The octupole polarizability of a Coulomb well with a repulsive 1/r² core, in three dimensions

One particle moves in the 3D continuum with H = −½∇² + V and V = 1/r² − 2/r. The positive function ψ = r exp(−r) solves Hψ = Eψ with E = −1/2, and so is the ground state. For W = r³ P₃(cos θ), bound α = 2⟨Wψ|(H − E)⁻¹|Wψ⟩/⟨ψ|ψ⟩ from both sides, using only averages in ψ. Bounds are rounded outwards. Widths are taken from the printed bounds; other table entries, intermediate steps and diagnostics use unrounded values.

As an exception, percentages come from the printed numbers.

The density ψ² has ⟨r⁴⟩ = 105, ⟨r⁵⟩ = 945/2, ⟨r⁶⟩ = 4725/2, ⟨r⁷⟩ = 51975/4 and ⟨r⁸⟩ = 155925/2. With u = rψ′/ψ, ⟨u²r⁴⟩ = 3045/2, ⟨u²r⁵⟩ = 34965/4 and ⟨u²r⁶⟩ = 108675/2, and by parts ⟨2urᵏ⟩ = −(k + 3)⟨rᵏ⟩. The angular factor Y = P₃(cos θ) has mean square 1/7, and −r²∇²Y = 12Y.

For a trial response Fψ, the energy above E is ½⟨|∇F|²⟩, so Hylleraas's principle reads α ≥ ⟨4FW − |∇F|²⟩. With F = f(r)Y this is (1/7)⟨4fr³ − f′² − 12f²/r²⟩. The best multiple of r³ gives Kirkwood's α ≥ (1/7)×4725²/2205 = 10125/7 ≈ 1446. Adding r⁴ gives the matrix [2205, 11340; 11340, 66150] and source v = (4725, 51975/2), so f = 30r³/29 + 25r⁴/116 and α ≥ (1/7)×(2433375/232) = 347625/232 ≈ 1498.3.

From above, take any flow J that carries the induced charge, −∇·(ψ²J) = 2ψ²W. Then ⟨4FW − |∇F|²⟩ = ⟨|J|² − |J − ∇F|²⟩, so α ≤ ⟨|J|²⟩ (Thomson's principle), with no need for a gap. For J = aY r̂ + br∇Y, any a(r) fixes 12b = 2r⁴ + ra′ + (2 + 2u)a, and α ≤ (1/7)⟨a² + 12b²⟩. A purely angular flow gives α ≤ (1/21)⟨r⁸⟩ = 7425/2 ≈ 3713. For a = cr², the bound is (1/84)[311850 − 2×23625c + Bc²], with B = 4×(3045/2) − 28×105 = 3150. At c = 15/2 it is α ≤ 12825/8 ≈ 1604. Two terms have B = [3150, 16065; 16065, 184275/2] and the source 5v, so a = 25r²/9 + 25r³/27 and α ≤ 35975/24 ≈ 1499.0.

With n terms on each side (powers 3, 4, 2, 5, … in f, and one lower in a):
n | ms | α ≥ | α ≤ | width/α
1 | 0.7 | 1440 | 1610 | 11%
2 | 3 | 1498.38 | 1498.96 | 0.039%
3 | 5 | 1498.7704 | 1498.7715 | 7.3×10⁻⁵%
4 | 5 | 1498.77094 | 1498.77126 | 2.1×10⁻⁵%
6 | 13 | 1498.771138 | 1498.771184 | 3.1×10⁻⁶%

Before rounding, the width is exactly ⟨|J − ∇F|²⟩. The flow accounts for 65% of it at n = 1 and 33% at n = 2. Kirkwood's value, 10125/7, is 3.5% too low. Read backwards with the last row, Unsöld's α ≤ 2⟨W²⟩/Δ limits the gap Δ from E to this channel's spectrum to at most 0.4504. The continuum is 1/2 above E, so the channel holds a bound state.